Glauber dynamics of the Ising antiferromagnet in a field on the cubic lattice

Every site of the cubic lattice (each site has 6 neighbours) has a spin + or −. A configuration's weight has a factor 4/5 per bond with equal spins and 2 per +. At rate 1 each site is redrawn given the rest. Bound the generator's least nonzero decay rate Δ, for all large periodic systems whose sides are multiples of 6 cells.

All bounds and ranges are rounded outwards (lower limits down, upper ones up). The percentage width comes from the printed bounds.

Dobrushin's bound. A one-site difference between two coupled copies heals at rate 1. It spreads to a neighbour no faster than its influence, the total variation by which it changes that neighbour's law. So Δ ≥ 1 − Σ influence. Throughout, outside neighbours are treated as independent, even if shared or adjacent, which only adds cases. A site's law, as one neighbour (the partner) changes, with one row for each value of its odds:
other neighbours | odds +:− without the partner | P(+) if the partner is +, − | influence (decimals rounded up)
+++++ | 2048:3125 | 8192/23817, 512/1137 | 0.1064
++++− | 128:125 | 512/1137, 32/57 | 800/7201
+++−− | 8:5 | 32/57, 2/3 | 2/19
++−−− | 5:2 | 2/3, 25/33 | 1/11
+−−−− | 125:32 | 25/33, 625/753 | 200/2761
−−−−− | 3125:512 | 625/753, 15625/17673 | 0.0542
With the largest influences rounded up, 1 − (6·0.1111) gives Δ ≥ 0.3334.

Pairs. Minus the generator is a sum H of projectors hₓ = 1 − (conditional average over site x), which commute unless adjacent, so H² ≥ H + Σ{h,h′} over bonds. Also {h,h′} ≥ −c(h + h′), with c the two sites' maximal correlation given the rest. The largest distinct values:
their odds without each other | joint weights | c²
128:125, 128:125 | [[16384,20000], [20000,15625]] | 0.01234
So the largest c equals the largest influence, and this gains nothing on Dobrushin.

Clusters. A semidefinite program shares the products in H² among the bonds and the connected sets of k sites, so that each set's Σb{h,h′} + Σah is ≥ 0 for every boundary. Then Δ ≥ 1 − Σa, summed over the sets that contain a site.
k | shapes | boundary cases | Δ ≥ (each a constant) | Δ ≥ (each a depends on the neighbours) | unknowns in the latter | seconds
2 | 1 | 21 | 0.3334 | 0.384 | 12 | 0.02
3 | 1 | 126 | 0.340 | 0.390 | 41 | 0.2
4 | 3 | 830 | 0.346 | 0.392 | 95 | 7
Without the positive products of non-neighbours, k = 4 gives 0.390.

Upper bound. Δ ≤ ⟨H²⟩/⟨H⟩ for any test function. Take Σεₓuₓ, with u = 1, −1 on +, − and ε alternating in sign. With dₓ = hₓuₓ, the ratio is 1 + 2Σ_bonds Re(ε*ε′)⟨dd′⟩/Σ_sites |ε|²⟨d²⟩. Each average lies between its extremes over all boundary conditions of a surrounding patch:
patch | ⟨d²⟩ | ⟨dd′⟩ | Δ ≤
12 sites (0.02 s) | 0.776 to 0.952 | 0.073 to 0.103 | 0.540
14 sites (0.03 s) | 0.786 to 0.951 | 0.074 to 0.102 | 0.534
20 sites (1 s) | 0.811 to 0.942 | 0.077 to 0.101 | 0.510
Per cell, the last is 1 + (−6·0.077)/(0.942). So 0.392 ≤ Δ ≤ 0.510, a width of 23% of the upper bound.